2 + 12 unequal charges on the sphere S² with the logarithmic repulsion −ln r

14 classical particles lie on the unit sphere in ℝ³: 2 of kind A with charge q = 1 and 12 of kind B with charge q = 3. A pair at chord distance r has the energy qq′ times −ln r. Enclose the lowest total energy E₀.

Bounds are rounded outwards (lower ones down, upper ones up). Unless stated otherwise, gaps come from the printed bounds.

With t = x·y = 1 − r²/2, two unit charges have f(t) = −½ ln(2 − 2t). The zonal polynomials of S² are P₁ = t, P₂ = (3t² − 1)/2, P₃ = (5t³ − 3t)/2, P₄ = (35t⁴ − 30t² + 3)/8, … By the addition theorem, Σ_ij z_i z_j P_k(t_ij) ≥ 0 for any weights z.

First take z = q. Then any h = Σ c_k P_k ≤ f with c₁, c₂, … ≥ 0 gives E₀ ≥ [1444c₀ − 110h(1)]/2, as Σq = 38 and Σq² = 110. That is the Delsarte–Yudin problem for M = 722/55 ≈ 13.127 equal particles. If their low multipoles vanished, a particle's partners would have Σ t^j = M⟨t^j⟩ − 1, with the uniform average ⟨t^j⟩, that is −1, 3.3758, −1, 1.6255, −1, 0.8753, … The best h of degree m touches f at the nodes t of their Gauss or Radau rule, with weights w, and proves 55 Σ w f. The table uses the unrounded t and w.
m | t (w) | f(t) | lower bound
1 | −0.082 (12.13) | −0.3862 | −257.6
2 | −1 (2.96), 0.214 (9.17) | −0.6931, −0.2265 | −227.0
3 | −0.631 (5.75), 0.412 (6.38) | −0.5913, −0.08084 | −215.32
4 | −1 (1.17), −0.417 (5.67), 0.480 (5.28) | −0.6931, −0.5207, −0.01965 | −212.829
5 | −0.891 (2.01), −0.330 (5.11), 0.494 (5.01) | −0.6651, −0.4892, −0.005784 | −212.508

A single h touches f at the same t for all pairs, whatever their charges. Instead give pairs of the kinds a and b their own h_ab = c_ab + Σ G_k[a, b] P_k ≤ f. If the matrices G_k are positive semidefinite, each multipole term T_k = ½ Σ_ij q_i q_j G_k[a_i, a_j] P_k(t_ij) is nonnegative, and E is a constant plus Σ_pairs qq′(f − h_ab) + Σ T_k. A certificate of degree 4, checked in interval arithmetic, is
h_AA = −0.23396 + 0.6813 P₁ + 0.3098 P₂ + 0.1637 P₃ + 0.0736 P₄
h_AB = −0.23156 + 0.6535 P₁ + 0.2721 P₂ + 0.1207 P₃ + 0.0405 P₄
h_BB = −0.23855 + 0.627 P₁ + 0.239 P₂ + 0.089 P₃ + 0.0223 P₄
The G_k pass an exact positivity test, with determinants 0.00011, 3.8×10⁻⁶, 8.1×10⁻⁷, 1.0×10⁻⁶. The constant is qq′c_ab for each pair, less ½q² Σ_k G_k[a, a] for each particle:
E₀ ≥ 1 × (−0.23396) + 72 × (−0.23156) + 594 × (−0.23855) − 1 × 1.2284 − 54 × 0.9773 = −212.60758.

Semidefinite programs give the best certificates. The middle columns are the dual optimum's nearest shell with at least 0.05 partners, as t (partners), and are uncertified.
degree | A around A | A around B | B around B | lower bound | seconds
1 | 0.025 (1) | −0.03 (2) | −0.089 (11) | −257.6 | 0.07
2 | 0.369 (1) | 0.29 (1.49) | 0.203 (8.33) | −226.9 | 0.1
4 | 0.735 (1) | 0.611 (0.75) | 0.459 (4.92) | −212.595 | 0.2
5 | 0.817 (1) | 0.656 (0.6) | 0.469 (4.77) | −212.164 | 0.2
6 | 0.817 (1) | 0.655 (0.6) | 0.469 (4.77) | −212.164 | 0.3
10 | 0.808 (0.12) | 0.67 (0.66) | 0.471 (4.65) | −212.106 | 0.5
18 | −0.777 (0.99) | 0.67 (0.67) | 0.471 (4.63) | −212.105 | 0.8

The best of 800 numerical descents (point group C2v) has its nearest pairs in these ranges (up to four in a row).
pairs | t (partners) | energy of all such pairs
A around A | 0.77 (1) | 0.3845
A around B | 0.73 to 0.7 (0.5), 0.13 to 0.12 (0.5), −0.24 (0.5), −0.8 to −0.81 (0.5) | −19.9013
B around B | 0.52 to 0.41 (4.17), 0.33 (0.67), 0.1 (0.17), −0.28 (0.33) | −192.4355
So −212.105 ≤ E₀ ≤ −211.952. Relative to the correlation energy (the 83.12 saved over random positions), the gap is 0.67% with a single h of degree 5, and with matrices 55% at degree 1, 18% at 2, 0.77% at 4, 0.26% at 5, 0.26% at 6, 0.19% at 10 and 0.18% at 18.

From unrounded values, the last gap comes from f − h on BB pairs (31%), T₅ (23%), f − h on AB pairs (15%), T₃ (10%) and other terms, each no larger (21% in all). In the degree-18 certificate, the top eigenvectors of G₁, G₂, …, times the charges, weight a B 2.85, 2.58, 2.13, 1.64, 0.92 times as much as an A, against the charge ratio 3.